Anderson's cluster bound for the Ising model in a tilted field on the infinite body-centred cubic lattice

Each site is bonded to its eight nearest neighbours. With Pauli matrices, H = Σ J ZᵢZⱼ − Σ h Xᵢ − Σ b Zᵢ. Enclose the ground-state energy per site, e₀, for
  J = −1; h = 6; b = 2

Bounds are rounded outwards (lower ones down, upper ones up). Percentages come from the rounded numbers as printed.

The lattice contains a star with six arms, with bonds 1–2, 1–3, 1–4, 1–5, 1–6, 1–7. Let K be the same model on this cluster, with J = −4; h = 18 on site 1 and 3 elsewhere; b = 6 on site 1 and 1 elsewhere. Its couplings total ΣJ = −24, Σh = 36, Σb = 12, which is what H has for 6 sites, counting half of each bond at a site. The lattice's symmetries reach every site and every bond, so all copies of K add up to a multiple of H. Hence e₀ is at least K's lowest level divided by that number of sites.

No off-diagonal element is positive, so by Perron–Frobenius some ground state is nonnegative and has every symmetry. Up to the site permutations (2 3 4 5 6 7) and (2 3), the amplitudes (with their weights) are ψ₁ on ↑↑↑↑↑↑↑ (1), ψ₂ on ↓↑↑↑↑↑↑ (1), ψ₃ on ↑↓↑↑↑↑↑ (6), ψ₄ on ↓↓↑↑↑↑↑ (6), ψ₅ on ↑↓↓↑↑↑↑ (15), ψ₆ on ↓↓↓↑↑↑↑ (15), ψ₇ on ↑↓↓↓↑↑↑ (20), ψ₈ on ↓↓↓↓↑↑↑ (20), ψ₉ on ↑↓↓↓↓↑↑ (15), ψ₁₀ on ↓↓↓↓↓↑↑ (15), ψ₁₁ on ↑↓↓↓↓↓↑ (6), ψ₁₂ on ↓↓↓↓↓↓↑ (6), ψ₁₃ on ↑↓↓↓↓↓↓ (1), ψ₁₄ on ↓↓↓↓↓↓↓ (1). The weight w counts the configurations that share an amplitude. K is symmetric for the squared norm Σ wψ², and ⟨K⟩ = Σ wψ(Kψ)/Σ wψ². On the amplitudes, K acts as
  (Kψ)₁ = −36ψ₁ − 18ψ₂ − 18ψ₃
  (Kψ)₂ = −18ψ₁ + 24ψ₂ − 18ψ₄
  (Kψ)₃ = −3ψ₁ − 26ψ₃ − 18ψ₄ − 15ψ₅
  (Kψ)₄ = −3ψ₂ − 18ψ₃ + 18ψ₄ − 15ψ₆
  (Kψ)₅ = −6ψ₃ − 16ψ₅ − 18ψ₆ − 12ψ₇
  (Kψ)₆ = −6ψ₄ − 18ψ₅ + 12ψ₆ − 12ψ₈
  (Kψ)₇ = −9ψ₅ − 6ψ₇ − 18ψ₈ − 9ψ₉
  (Kψ)₈ = −9ψ₆ − 18ψ₇ + 6ψ₈ − 9ψ₁₀
  (Kψ)₉ = −12ψ₇ + 4ψ₉ − 18ψ₁₀ − 6ψ₁₁
  (Kψ)₁₀ = −12ψ₈ − 18ψ₉ − 6ψ₁₂
  (Kψ)₁₁ = −15ψ₉ + 14ψ₁₁ − 18ψ₁₂ − 3ψ₁₃
  (Kψ)₁₂ = −15ψ₁₀ − 18ψ₁₁ − 6ψ₁₂ − 3ψ₁₄
  (Kψ)₁₃ = −18ψ₁₁ + 24ψ₁₃ − 18ψ₁₄
  (Kψ)₁₄ = −18ψ₁₂ − 18ψ₁₃ − 12ψ₁₄
For any positive ψ, the lowest level is a weighted average of the entry-by-entry ratios Kψ/ψ, as the overlap of ψ with that nonnegative ground state shows. So the least ratio is a lower bound (Barta). ψ = (84, 24, 28, 10, 10, 5, 4, 3, 2, 2, 2, 2, 2, 3) gives Kψ = (−3960, −1116, −1310, −471, −466, −216, −186, −117, −88, −84, −44, −87, −42, −108), so e₀ ≥ (−330/7)/6 = −55/7 ≥ −7.8572.

For an upper bound, give every site the unnormalized amplitudes (3, 1) on ↑, ↓, with ⟨Z⟩ = 4/5 and ⟨X⟩ = 3/5. With 4 bonds per site, e₀ ≤ −4·(4/5)·(4/5) − 6·(3/5) − 2·(4/5) = −7.76.

Hence −7.8572 ≤ e₀ ≤ −7.76, a gap of 1.3% of the trial energy's depth below the spectrum's mean (at 0).